Grand potential of free fermions on the close-packed triangular bilayer at T = 1/2

The infinite close-packed triangular bilayer has sites A and B in each cell (r₁,r₂). The bonds are A–A(1,0), A–A(0,1), A–A(1,−1), A–B, A–B(−1,0), A–B(0,−1), B–B(1,0), B–B(0,1), B–B(1,−1) and their translates, where a bare letter means cell 0. Spinless fermions hop with the one-particle matrix h, whose elements are −1 on every bond, at zero chemical potential. With Boltzmann's constant 1, bound W = −T ln 2 − Ω, where Ω is the grand potential per site.

Bounds are rounded outwards (lower ones down, upper ones up), and the gaps between them come from the printed numbers.

Over h's eigenvalues ε, Ω = ⟨ε⟩/2 − T⟨ln 2cosh(ε/2T)⟩. So W is the mean of g(x) = (1/2) ln cosh(√x) over the spectrum of x = h². As a sum of T ln(1 + x/ν²) over Matsubara frequencies ν, g has derivatives of alternating sign. The largest absolute row sum of h is 9, so x ≤ 81.

Summing the squares in a row of hᵏ gives the diagonal of h²ᵏ.
h²: 9×1² = 9; h⁴: 9² + 6×4² + 6×3² + 12×2² + 6×1² = 285; h⁶: 3×35² + 7×30² + 3×20² + 6×16² + 6×12² + 12×9² + 3×6² + 18×3² + 6×1² = 14823.

For k = 0, 1, …, the moments mₖ = ⟨xᵏ⟩ begin 1, 9, 285, 14823, 906117, 59246649, 4026717411, 280980151755. The means of (81 − x)xᵏ begin 72, 444, 8262, 294546, 14148828, 772261158.

A Gauss, Radau or Lobatto rule replaces the spectrum by a few weighted nodes with the same moments up to order K, fixing none, one or both ends of x's range as nodes. The others are the roots of a polynomial that is orthogonal under the weight which vanishes at those ends. The rule integrates a Hermite interpolant of g, whose remainder has one sign, so rules with a node at 0 give lower bounds and the others upper bounds.
K = 1: Lobatto gives (8/9) g(0) + (1/9) g(81), so W ≥ 0.461.
   Gauss gives g(9), so W ≤ 1.155.
K = 2: Radau gives (68/95) g(0) + (27/95) g(95/3), so W ≥ 0.701.
   Radau gives (432/449) g(37/6) + (17/449) g(81) ≈ 0.865 + 0.157, so W ≤ 1.022.
K = 3: Lobatto gives 0.5943 g(0) + 0.3824 g(1377/74) + 0.02326 g(81) ≈ 0 + 0.6923 + 0.0966, so W ≥ 0.788.
   Gauss, from the roots of 34x² − 2043x + 8697, gives 0.9137 g(4.611) + 0.08629 g(55.48) ≈ 0.671 + 0.291, so W ≤ 0.962.
K = 4: Radau, from the roots of 223x² − 16797x + 164624, gives 0.46777 g(0) + 0.477861 g(11.5816) + 0.054370 g(63.741) ≈ 0 + 0.64777 + 0.19820, so W ≥ 0.845.
   Radau, from the roots of 11048x² − 487194x + 1736605, gives 0.8759 g(3.911) + 0.1097 g(40.19) + 0.01440 g(81) ≈ 0.571 + 0.310 + 0.060, so W ≤ 0.941.
K = 5: Lobatto, from the roots of 347321x² − 21380781x + 167445949, gives 0.4005 g(0) + 0.5253 g(9.209) + 0.06450 g(52.35) + 0.009709 g(81) ≈ 0 + 0.6156 + 0.2110 + 0.0403, so W ≥ 0.866.
   Gauss, from the roots of 500539x³ − 48684111x² + 1029403637x − 2809150695, gives 0.8150 g(3.196) + 0.146534 g(25.6742) + 0.03850 g(68.39) ≈ 0.4573 + 0.3205 + 0.1459, so W ≤ 0.924.

Gaps are relative to the last row's midpoint, W ≈ 0.894, and some odd K are skipped.
K | W ≥ | W ≤ | gap/W
6 | 0.878 | 0.914 | 4.0%
7 | 0.883 | 0.906 | 2.6%
8 | 0.886 | 0.901 | 1.7%
10 | 0.8910 | 0.8968 | 0.65%
12 | 0.8929 | 0.8955 | 0.29%
14 | 0.8937 | 0.8948 | 0.12%
16 | 0.89397 | 0.89446 | 0.055%
18 | 0.89410 | 0.89432 | 0.025%
20 | 0.894167 | 0.894266 | 0.011%
These rules and 20 exact moments took 0.2 s. The high-temperature series begins 9/4 − 95/8 + 1647/10 − 5134663/1680 ≈ −2901, with growing terms. Over a range of T, K = 8 gives:
T | W ≥ | W ≤
2 | 0.455029 | 0.455034
1 | 0.68719 | 0.68804
1/2 | 0.886 | 0.901
1/4 | 1.006 | 1.053
1/8 | 1.067 | 1.139

Now reverse the hopping's sign on the bond A–B and its translates.
h²: 9×1² = 9; h⁴: 9² + 2×4² + 2×3² + 12×2² + 10×1² = 189; h⁶: 4×24² + 2×23² + 2×18² + 11² + 4×9² + 2×8² + 8×6² + 7×4² + 26×3² + 6×1² = 5223.
The moments become 1, 9, 189, 5223, 169605, 6136569, …, first differing at m₂. With the same K for both models, it takes K = 6 to prove that this lowers Ω, by W ≥ 0.920 against the old bound, W ≤ 0.914.